Temple and Schur bounds for Fe₄ as a sulfide-bridged chain

Sites 1, 4 are Fe³⁺ (s = 5/2); sites 2, 3 are Fe²⁺ (s = 2). H = Σ J Sᵢ·Sⱼ over 3 bonds (model values, cm⁻¹):
J = 250 on 3–4
J = 150 on 1–2
J = 100 on 2–3
Bound E(S), the lowest energy of total spin S, and find the ground state's spin.

Bounds are rounded outwards (lower ones down, upper ones up), and the squared elements w and the terms of Schur's sum are rounded up. Errors and differences come from the printed numbers.

With S(…) summing spins, H is H₀ = 150 S₁·S₂ + 250 S₃·S₄ plus V = 100 S₂·S₃. If S(1,2) and S(3,4) have spins a and b, H₀ has Kambe's levels ε = 75 a(a+1) + 125 b(b+1) − 2950. Also 100 S₂·S₃ ≥ −100×2×(2 + 1) = −600.

By Weyl, a sector's nth level is at least its nth ε − 600; ρ is this bound for n = 2. Its first Kambe state has ⟨H⟩ = η ≥ E, where each bond of V adds J × projection factors × the dot product of the groups it joins. V's squared elements w to other states follow from 6j symbols, and only nonzero ones are listed. Temple gives E ≥ η − Σw/(ρ − η) if η < ρ. The Schur complement gives E ≥ L if L < ρ and Σ w/(ε − 600 − L) ≤ η − L.

S = 0, 5 multiplets: (a, b) = (1/2, 1/2) at ε = −2800, (3/2, 3/2) at −2200, (5/2, 5/2) at −1200, (7/2, 7/2) at 200, …
  η = −2800 + 100×(−4/3)×(−4/3)×(−3/4) = −8800/3, between −2933.4 and −2933.3, and ρ = −2800.
  To (3/2, 3/2) at −2200: w = 100²×98/9 < 108889
  Temple: E ≥ −2933.4 − 108889/133.3 ≥ −3751, worse than Weyl's −3400.
  Schur: L = −3204 works, as 108889/404 ≤ 269.6 ≤ 270.6.

S = 1, 13 multiplets: (a, b) = (1/2, 1/2) at ε = −2800, (3/2, 1/2) at −2575, (1/2, 3/2) at −2425, (3/2, 3/2) at −2200, …
  η = −2800 + 100×(−4/3)×(−4/3)×(1/4) = −24800/9, between −2755.6 and −2755.5, and ρ = −3175.
  To (3/2, 1/2) at −2575: w = 100²×224/81 < 27655
  To (1/2, 3/2) at −2425: w = 100²×224/81 < 27655
  To (3/2, 3/2) at −2200: w = 100²×490/81 < 60494
  Temple fails, as η ≥ ρ.
  Schur: L = −3274 works, as 27655/99 + 27655/249 + 60494/474 ≤ 279.4 + 111.1 + 127.7 = 518.2 ≤ 518.4.

S = 2, 18 multiplets: (a, b) = (3/2, 1/2) at ε = −2575, (1/2, 3/2) at −2425, (3/2, 3/2) at −2200, (5/2, 1/2) at −2200, …
  η = −2575 + 100×(2/15)×(−4/3)×(3/4) = −7765/3, between −2588.34 and −2588.33, and ρ = −3025.
  To (1/2, 3/2) at −2425: w = 100²×49/9 < 54445
  To (3/2, 3/2) at −2200: w = 100²×28/225 < 1244.5
  To (5/2, 1/2) at −2200: w = 100²×64/25 = 25600
  To (5/2, 3/2) at −1825: w = 100²×98/25 = 39200
  Temple fails, as η ≥ ρ.
  Schur: L = −3151 works, as 54445/126 + 1244.5/351 + 25600/351 + 39200/726 ≤ 432.11 + 3.55 + 72.94 + 54 = 562.6 ≤ 562.66.

S = 3, 20 multiplets: (a, b) = (3/2, 3/2) at ε = −2200, (5/2, 1/2) at −2200, (5/2, 3/2) at −1825, (1/2, 5/2) at −1800, …
  η = −2200 + 100×(2/15)×(2/15)×(9/4) = −2196. The lowest ε is degenerate, so Weyl's E ≥ −2800 stands.

Diagonalization certifies −3067.527 ≤ E(0) ≤ −3067.526. Errors from that upper end, relative to η − E ≈ −2933.3 + 3067.526 = 134.226, with Schur and Ritz keeping the lowest Kambe states exactly:
  Weyl: ≥ −3400 (248%)
  Temple: ≥ −3751 (509%)
  1 state: ≥ −3204 (102%), ≤ −2933.3 (100%)
  2 states: ≥ −3070.3 (2.1%), ≤ −3060.8 (5.0%)
  3 states: ≥ −3067.535 (<0.01%), ≤ −3067.460 (0.049%)
Second-order perturbation theory, −2933.3 − 108889/600 ≈ −3115, is too low by 35% of η − E.

For other spins Weyl gives E(4) ≥ −2425 from (5/2, 3/2), E(5) ≥ −1900 from (7/2, 3/2), E(6) ≥ −1275 from (7/2, 5/2), and no less for the rest. That leaves S = 0, 1 and 2 open. With every sector diagonalized, E(0) ≤ −3067.526 and any other spin has E ≥ −3002.5, so 0 is lowest, by at least 65.026 cm⁻¹.